Adsorbed layer on the square lattice, with V₁, V₂, V₃ and W

The infinite square lattice consists of the integer points (x, y), with metric R² = x² + y². Each site has an occupation n = 0 or 1, and H = Σ V nᵢnⱼ + Σ W nᵢnⱼnₖ, counting each pair once, with couplings labelled by symmetry class. The particles model adatoms on the hollow sites of an fcc(100) face, ignoring any lower symmetry of the substrate. W acts on every image of the straight row (0,0), (1,0), (2,0) (2 per site).

class | R² | example | pairs per site
1 | 1 | (0,0) to (1,0) | 2
2 | 2 | (0,0) to (1,1) | 2
3 | 4 | (0,0) to (2,0) | 2

Bound the least energy per site E₀ at each coverage θ from 0 to 1/2, for (V₁, V₂, V₃, W) = (12, 10, 6, 1).

With spatial averages θ = ⟨n⟩, P = ⟨nᵢnⱼ⟩ and T = ⟨nᵢnⱼnₖ⟩, the energy per site is E = 2V₁P₁ + 2V₂P₂ + 2V₃P₃ + 2WT. An inequality that holds in every state of a small cluster can be averaged over all the cluster's symmetry images. That makes it a linear constraint on these moments in any configuration, periodic or not. Below, a, b, c, … are the values on a cluster's sites, in order, and brackets give the classes of their pairs. Coexisting domains of two structures attain the chord between their points (θ, E). Kanamori's method proves a chord to be E₀ by writing E minus the chord as a sum of nonnegative terms.

For (12, 10, 6, 1), E = 24P₁ + 20P₂ + 12P₃ + 2T. A search of periodic cells suggests these structures, with moments (θ, P₁, P₂, P₃, T):
I: the empty lattice; (0, 0, 0, 0, 0); E = 0
II: particles only where 2x − y ≡ 0 mod 5 (5-site √5×√5 cell); (1/5, 0, 0, 0, 0); E = 0
III: particles only where x − y ≡ 0 mod 3 (3-site cell); (1/3, 0, 1/6, 0, 0); E = 10/3
IV: particles only where 2x − y ≡ 0, 1 mod 5 (5-site √5×√5 cell); (2/5, 1/10, 1/10, 1/10, 0); E = 28/5
V: particles only where 6x − y ≡ 0, 1, 4, 5, 8, 11 mod 14 (14-site cell); (3/7, 1/7, 5/28, 0, 0); E = 7
VI: vacancies only where 6x − y ≡ 0, 1, 4, 5, 8, 11 mod 14 (14-site cell); (4/7, 2/7, 9/28, 1/7, 0); E = 15

Chord I–II is exact, as E = 24P₁ + 20P₂ + 12P₃ + 2T ≥ 0.
On the centred square a (0,−1), b (−1,0), c (0,0), d (1,0), e (0,1) [ac, bc, cd, ce in class 1; ab, ad, be, de in 2; ae, bd in 3], the integer N = a+b+c+d+e has ⟨N⟩ = 5θ and ⟨N²⟩ = 5θ + 8P₁ + 8P₂ + 4P₃, so (N−1)(N−2) ≥ 0 gives L₁ = 1 − 5θ + 4P₁ + 4P₂ + 2P₃ ≥ 0.
Chord II–III is exact, as E − (25θ − 5) = 5L₁ + 4P₁ + 2P₃ + 2T ≥ 0.
On the 9-site cluster a (0,0), b (1,0), c (2,0), d (0,1), e (1,1), f (2,1), g (0,2), k (1,2), l (2,2), add these lines, whose means follow the arrows:
  −2(a + b + c + d + f + g + k + l) − 3e → −19θ
  ab + ad + bc + be + cf + de + dg + ef + ek + fl + gk + kl → 12P₁
  ae + bd + bf + ce + dk + eg + el + fk → 8P₂
  ac + ag + bk + cl + df + gl → 6P₃
  −(abc + adg + bek + cfl + def + gkl) → −6T
Over 2⁹ states the least sum is −5, so L₂ = 5 − 19θ + 12P₁ + 8P₂ + 6P₃ − 6T ≥ 0.
Chord III–IV is exact, as E − (34θ − 8) = 3L₁ + L₂ + 8T ≥ 0.
On the sites of L₁, N = a+b+c+d+e has ⟨N⟩ = 5θ and ⟨N²⟩ = 5θ + 8P₁ + 8P₂ + 4P₃, so (N−2)(N−3) ≥ 0 gives L₃ = 3 − 10θ + 4P₁ + 4P₂ + 2P₃ ≥ 0.
Chord IV–V is exact, as E − (49θ − 14) = L₂ + 3L₃ + 8T ≥ 0.
On (0,0), (1,0), (2,0) [ab, bc in 1; ac in 3], (a+b+c−1)(a+b+c−2) ≥ 0 gives L₄ = 1 − 3θ + 2P₁ + P₃ ≥ 0.
Chord V–VI is exact, as E − (56θ − 17) = 5L₃ + 2L₄ + 2T ≥ 0.

So at chemical potential μ the ground state has θ = 1/5 for 0 < μ < 25, θ = 1/3 for 25 < μ < 34, θ = 2/5 for 34 < μ < 49 and θ = 3/7 for 49 < μ < 56. A linear program at fixed θ also bounds E₀, starting from the range that the one-site moment leaves each term alone (Fréchet's inequalities). The table gives its bound at the θ of II, III, IV and V as larger clusters are admitted, and the worst gap there, relative to the 436/125 by which IV beats a random arrangement with the same θ, which has E = 1136/125.

θ | 1/5 | 1/3 | 2/5 | 3/7 | gap
each term alone (Fréchet) | 0 | 0 | 0 | 0 | 201%
plus L on ≤ 3 sites | 0 | 0 | 12/5 | 24/7 | 102%
plus L on ≤ 5 sites | 0 | 10/3 | 27/5 | 7 | 5.7%
plus L on ≤ 9 sites | 0 | 10/3 | 28/5 | 7 | 0

The searches whose results were kept took 0.2 s, with candidate clusters and inequalities already listed.